Two electrons in an elliptic quantum dot

Two electrons in a trap with frequencies 1 and 1.2 have the relative Hamiltonian H = p² + ¼[x² + 1.44y²] + λ/r on ℝ², in oscillator units, with λ = 20. E₁ ≤ E₂ ≤ … are its singlet levels that are odd in x and odd in y.

Bounds, including ρ, are rounded outwards (lower ones down, upper ones up). Gaps come from the printed numbers.

At λ = 0, the levels (i + ½) + 1.2(j + ½), with i odd and j odd, begin with 3.3 at (1, 1), 5.3 at (3, 1), 5.7 at (1, 3), 7.3 at (5, 1), 7.7 at (3, 3), 8.1 at (1, 5), 9.3 at (7, 1), 9.7 at (5, 3), 10.1 at (3, 5), 10.5 at (1, 7), 11.3 at (9, 1), 11.7 at (7, 3) and 12.1 at (5, 5). The tangent 20/r ≥ 30/3.57 − 10r²/3.57³ takes 0.8791 off each squared trap frequency, leaving modes 0.3477 and 0.7489. So E₁ ≥ 10.048 from 8.4034 + 1.5 × 0.3477 + 1.5 × 0.7489 and E₂ ≥ 10.743 from 8.4034 + 3.5 × 0.3477 + 1.5 × 0.7489.

Trial functions are rᵏ sin lθ exp(−0.275r²), with θ the angle from the x axis and |l| ≤ k ≤ D. H sends rᵏ to (l² − k²)rᵏ⁻² + λrᵏ⁻¹ + (1.1k + 1.1)rᵏ + (0.0575 − 0.11 cos²θ)rᵏ⁺², and between l = 2, 4 and 6, cos²θ has diagonal 1/2, 1/2, 1/2 and couplings 1/4 and 1/4.

Levels rise with λ, and if Eₙ₊₁ ≥ ρ, a state with mean η < ρ and variance σ² proves Eₙ ≥ η − σ²/(ρ − η). So start from E₁₃ ≥ 12.1, and raise λ while the Ritz value of E₁₂ (D = 28) stays under that.
λ | Ritz values just below η | η − σ²/(ρ − η) | from here on
1 | 10.00, 10.41, 10.83, 11.60 | 11.9797 − (2.4×10⁻¹⁸)/(12.1 − 11.9797) | E₁₂ ≥ 11.979
2 | 9.92, 10.30, 10.71, 11.16 | 11.8816 − (1.1×10⁻¹⁸)/(11.979 − 11.8816) | E₁₁ ≥ 11.881
4 | 9.54, 10.51, 10.89, 11.31 | 11.8292 − (2.7×10⁻²²)/(11.881 − 11.8292) | E₁₀ ≥ 11.829
5.5 | 9.51, 10.07, 10.93, 11.32 | 11.7582 − (1.4×10⁻²¹)/(11.829 − 11.7582) | E₉ ≥ 11.758
6.5 | 9.37, 9.82, 10.42, 11.21 | 11.6008 − (8.5×10⁻²¹)/(11.758 − 11.6008) | E₈ ≥ 11.6
7.5 | 8.60, 9.67, 10.13, 10.76 | 11.4762 − (3.0×10⁻²⁰)/(11.6 − 11.4762) | E₇ ≥ 11.476
9.5 | 8.60, 9.30, 10.24, 10.74 | 11.4244 − (3.1×10⁻²³)/(11.476 − 11.4244) | E₆ ≥ 11.424
11.5 | 7.92, 9.22, 9.97, 10.79 | 11.3395 − (2.8×10⁻²³)/(11.424 − 11.3395) | E₅ ≥ 11.339
13 | 8.42, 9.67, 10.45 | 11.2017 − (4.1×10⁻²²)/(11.339 − 11.2017) | E₄ ≥ 11.201
15 | 9.07, 10.26 | 11.0826 − (3.8×10⁻²⁴)/(11.201 − 11.0826) | E₃ ≥ 11.082
17.5 | 9.84 | 10.9848 − (6.2×10⁻²⁴)/(11.082 − 10.9848) | E₂ ≥ 10.984

At λ = 20, take ρ = 10.984. The same inequality, Temple's, now bounds E₁ from the unrounded η and σ². E₁'s gap is relative to its Coulomb shift 7.29.
D | functions | E₁ | σ² for E₁ | gap | time
4 | 4 | [6.29, 10.77] | 0.99 | 61% | 7 ms
6 | 9 | [10.46, 10.60] | 0.051 | 1.9% | 7 ms
8 | 16 | [10.5841, 10.5872] | 0.0012 | 0.043% | 9 ms
12 | 36 | [10.58697520, 10.58697559] | 1.5×10⁻⁷ | 5.3×10⁻⁶% | 20 ms
16 | 64 | [10.586975573, 10.586975574] | 8.0×10⁻¹² | 1.4×10⁻⁸% | 30 ms
For E₁ alone, ρ = 10.743 would have served too. E₁'s trial state has weights 0.8863, 0.1100, 0.0037 in l = 2, 4, 6, and under 0.0001 in each other l.